Temple and Schur bounds for Fe₃Ni as an open chain of 4

Site 1 is Ni²⁺ (s = 1); sites 2, 3, 4 are Fe³⁺ (s = 5/2). H = Σ J Sᵢ·Sⱼ over 3 bonds (model values, cm⁻¹):
J = 15 on 1–2, 3–4
J = 10 on 2–3
Bound E(S), the lowest energy of total spin S, and find the ground state's spin.

Bounds are rounded outwards (lower ones down, upper ones up), and the squared elements w and the terms of Schur's sum are rounded up. Errors and differences come from the printed numbers.

With S(…) summing spins, H is H₀ = 15 S₁·S₂ + 10 S(1,2,4)·S₃ plus V = −10 S₁·S₃ + 5 S₃·S₄. If S(1,2) and S(1,2,4) have spins a and b, H₀ has Kambe's levels ε = 7.5 a(a+1) − 5 b(b+1) + 5 S(S+1) − 124.375. Piece by piece,
  −10 S₁·S₃ ≥ −10×1×(5/2) = −25
  5 S₃·S₄ ≥ −5×(5/2)×(5/2 + 1) = −43.75
So V ≥ −25 − 43.75 = −68.75.

By Weyl, a sector's nth level is at least its nth ε − 68.75; ρ is this bound for n = 2. Its first Kambe state has ⟨H⟩ = η ≥ E, where each bond of V adds J × projection factors × the dot product of the groups it joins. V's squared elements w to other states follow from 6j symbols, and only nonzero ones are listed. Temple gives E ≥ η − Σw/(ρ − η) if η < ρ. The Schur complement gives E ≥ L if L < ρ and Σ w/(ε − 68.75 − L) ≤ η − L.

S = 3/2, 12 multiplets: (a, b) = (3/2, 4) at ε = −177.5, (5/2, 4) at −140, (3/2, 3) at −137.5, (3/2, 2) at −107.5, …
  η = −177.5 − 10×(−3/20)×(−25/2) + 5×(5/8)×(−25/2) = −235.3125, and ρ = −208.75.
  To (5/2, 4) at −140: w = 10²×175/96 < 182.3
  To (3/2, 3) at −137.5: w = (−2×10 + 5×5)²×81/1792 < 1.131
  To (5/2, 3) at −100: w = 10²×1/32 = 3.125
  Temple: E ≥ −235.3125 − 186.556/26.5625 ≥ −242.34.
  Schur: L = −241.04 works, as 182.3/32.29 + 1.131/34.79 + 3.125/72.29 ≤ 5.646 + 0.033 + 0.044 = 5.723 ≤ 5.7275.

S = 1/2, 6 multiplets: (a, b) = (3/2, 3) at ε = −152.5, (3/2, 2) at −122.5, (5/2, 3) at −115, (5/2, 2) at −85, …
  η = −152.5 − 10×(−7/60)×(−10) + 5×(17/24)×(−10) = −2395/12, between −199.584 and −199.583, and ρ = −191.25.
  To (3/2, 2) at −122.5: w = (−2×10 + 5×5)²×8/225 < 0.8889
  To (5/2, 3) at −115: w = 10²×7/2 = 350
  To (5/2, 2) at −85: w = 10²×7/150 < 4.667
  Temple: E ≥ −199.584 − 355.5559/8.333 ≥ −242.26, worse than Weyl's −221.25.
  Schur: L = −212.07 works, as 0.8889/20.82 + 350/28.32 + 4.667/58.32 ≤ 0.043 + 12.359 + 0.081 = 12.483 ≤ 12.486.

S = 5/2, 15 multiplets: (a, b) = (5/2, 5) at ε = −165, (3/2, 4) at −152.5, (5/2, 4) at −115, (3/2, 3) at −112.5, …
  η = −165 − 10×(2/35)×(−15) + 5×(1/2)×(−15) = −2715/14, between −193.929 and −193.928, and ρ = −221.25.
  To (3/2, 4) at −152.5: w = 10²×77/54 < 142.6
  To (5/2, 4) at −115: w = (−4×10 − 35×5)²×11/7056 < 72.07
  To (7/2, 5) at −112.5: w = 10²×75/98 < 76.54
  To (7/2, 4) at −62.5: w = 10²×25/2646 < 0.9449
  Temple fails, as η ≥ ρ.
  Schur: L = −226.2 works, as 142.6/4.95 + 72.07/42.45 + 76.54/44.95 + 0.9449/94.95 ≤ 28.809 + 1.698 + 1.703 + 0.01 = 32.22 ≤ 32.271.

S = 7/2, 15 multiplets: (a, b) = (7/2, 6) at ε = −137.5, (5/2, 5) at −130, (3/2, 4) at −117.5, (5/2, 4) at −80, …
  η = −137.5 − 10×(1/6)×(−35/2) + 5×(5/12)×(−35/2) = −3475/24, between −144.792 and −144.791, and ρ = −198.75.
  To (5/2, 5) at −130: w = 10²×325/264 < 123.2
  To (7/2, 5) at −77.5: w = (−2×10 − 7×5)²×325/6336 < 155.2
  Temple fails, as η ≥ ρ.
  Schur: L = −201.06 works, as 123.2/2.31 + 155.2/54.81 ≤ 53.334 + 2.832 = 56.166 ≤ 56.268.

Diagonalization certifies −237.9515 ≤ E(3/2) ≤ −237.9514. Errors from that upper end, relative to η − E ≈ −235.3125 + 237.9514 = 2.6389, with Schur and Ritz keeping the lowest Kambe states exactly:
  Weyl: ≥ −246.25 (314%)
  Temple: ≥ −242.34 (166%)
  1 state: ≥ −241.04 (117%), ≤ −235.3125 (100%)
  2 states: ≥ −238.10 (5.6%), ≤ −237.78 (6.5%)
  3 states: ≥ −237.987 (1.3%), ≤ −237.909 (1.6%)
  5 states: ≥ −237.984 (1.2%), ≤ −237.916 (1.3%)
  9 states: ≥ −237.9515 (<0.01%), ≤ −237.9513 (<0.01%)
Second-order perturbation theory, −235.3125 − 182.3/37.5 − 1.131/40 − 3.125/77.5 ≈ −240.24, is too low by 87% of η − E.

For other spins Weyl gives E(9/2) ≥ −161.25 from (7/2, 6), E(11/2) ≥ −106.25 from (7/2, 6), E(13/2) ≥ −41.25 from (7/2, 6), and no less for the rest. So S = 3/2 is lowest, by between −226.2 + 237.9514 = 11.7514 and −199.583 + 237.9515 = 38.3685 cm⁻¹.